Lowest energy at 1 flux quantum per cell in a rectangular lattice with plane group p2mm

A spinless charge in the infinite plane has H = (−i∇ − A)² + V, with

V = −0.4 C₁ + 0.6 C₂ + 0.3 C₃
C₁ = cos x
C₂ = cos x cos y
C₃ = cos 2x

The coordinates are the phases bᵢ·r of the cell's reciprocal basis, so ∇² = ∂x² + 2∂y², with energies in units of ħ²b₁²/2m. Reciprocal vectors G = (h, j) have integer entries, and |G|² = h² + 2j². Lengths are in units of 1/b₁. The field B = curl A is uniform, and B times the cell's area is 2π × 1. Bound the bottom E₀ of the spectrum.

Bounds are rounded outwards (lower ones down, upper ones up) unless marked ≈, and the factors exp(−X/2) and √(1 − exp(−X)) below are rounded up. Percentages come from the printed numbers.

The cell's area is 4π²/√2, so B ≈ 0.2250791, and without V the Landau levels are (2n + 1)B. Term by term V ≥ −(0.4×1 + 0.6×1 + 0.3×1) = −1.3, and subdividing the cell proves V ≥ v = −0.717. Hence E₀ ≥ B + v ≥ −0.492. By the diamagnetic inequality, E₀ is also at least its value with no field, which plane waves put above −0.102. To mix the two, let K = (−i∇ − A)² ≥ B and write H = 0.4K + (0.6K + V). The bracket is at least the bottom of −0.6∇² + V, which plane waves put above −0.154. So E₀ ≥ 0.4B − 0.154 ≥ −0.064, better than either.

Let P project on the lowest Landau level. It turns a wave exp(iG·r) into exp(−X/2) times a unitary, with X = |G|²/2B. These are the waves of V and V²:

wave | G² | sum of coefficients' sizes ≤ | X | exp(−X/2) ≤
C₁ | 1 | 1 | 2.22 | 0.330
C₂ | 3 | 1 | 6.66 | 0.036
C₃ | 4 | 1 | 8.89 | 0.012
C₄ = cos y | 2 | 1 | 4.44 | 0.109
C₅ = cos 2x cos y | 6 | 1 | 13.3 | 0.002
C₆ = cos 2y | 8 | 1 | 17.8 | 0.001
C₇ = cos 3x | 9 | 1 | 20.0 | 0.001
C₈ = cos 3x cos y | 11 | 1 | 24.4 | 0.001
C₉ = cos 2x cos 2y | 12 | 1 | 26.7 | 0.001
C₁₀ = cos 4x | 16 | 1 | 35.5 | 0.001

So ‖PVP‖ ≤ 0.4×0.33 + 0.6×0.036 + 0.3×0.012 = 0.1572. Each wave leaks out of the level with amplitude √(1 − exp(−X)), so the squared coupling to higher levels is at most (0.4×0.945 + 0.6×1 + 0.3×1)² ≤ 1.634. It's also at most ‖PV²P‖, and
V² = 0.215 − 0.12 C₁ + 0.18 C₂ + 0.17 C₃ − 0.24 C₄ − 0.24 C₅ + 0.09 C₆ − 0.12 C₇ + 0.18 C₈ + 0.09 C₉ + 0.045 C₁₀
makes that at most 0.215 + 0.12×0.33 + 0.18×0.036 + 0.17×0.012 + 0.24×0.109 + 0.24×0.002 + 0.09×0.001 + 0.12×0.001 + 0.18×0.001 + 0.09×0.001 + 0.045×0.001 ≤ 0.291. The two blocks of H are at least B − 0.1572 ≥ 0.0678 and 3B + v ≥ −0.0418. The 2×2 matrix with that diagonal and squared coupling 0.291 gives E₀ ≥ −0.530, which is no improvement. From above, the level's Gaussian state damps each wave by exp(−X). Centred at (0, 1)π, where C₁ ≈ 1.00, C₂ ≈ −1.00 and C₃ ≈ 1.00, it gives E₀ ≤ 0.181.

The unitaries for (1, 0) and (0, 1) commute up to exp(±2πi × 1), so they reduce to plain phases exp(iθ₁) and exp(iθ₂). Now let P keep N levels. At each θ, Ritz's method gives an upper bound. Any E < (2N + 1)B + v is a lower one if no eigenvalue falls below it on subtracting [PV²P − (PVP)²]/[(2N + 1)B + v − E] (Schur). The best state's energy is stationary in θ, so a grid of half-spacing δ misses it by at most ½Σ|V(G)|(|h| + |j|)²δ² ≈ 2.00δ², an allowance that the lower bounds include.

N | (2N + 1)B + v | E₀ ≥ | E₀ ≤ | width/(B − E₀) | allowance for θ | time
1 | −0.04 | −0.425 | 0.076 | 249% | 0.0068 | 1.8 s
2 | 0.41 | −0.213 | 0.076 | 143% | 0.0068 | 0.99 s
4 | 1.31 | −0.026 | 0.055 | 40% | 0.00075 | 2.7 s
8 | 3.11 | 0.016 | 0.035 | 9.4% | 8.4×10⁻⁵ | 3.2 s
32 | 13.91 | 0.023448 | 0.023536 | 0.044% | 8.4×10⁻⁵ | 5.5 s

So 0.023448 ≤ E₀ ≤ 0.023536, and the lattice lowers the energy by between 0.201543 and 0.201632. The table's percentages take B − E₀ as 0.201543. The lowest level's upper bound alone finds 74% of the proved 0.201543. At other fields:

flux quanta | B | E₀ | B − E₀
0 | 0 | [−0.102, −0.101] | [0.101, 0.102]
1 | 0.2250791 | [0.023448, 0.023536] | [0.201543, 0.201632]
2 | 0.4502 | [0.200, 0.203] | [0.247, 0.251]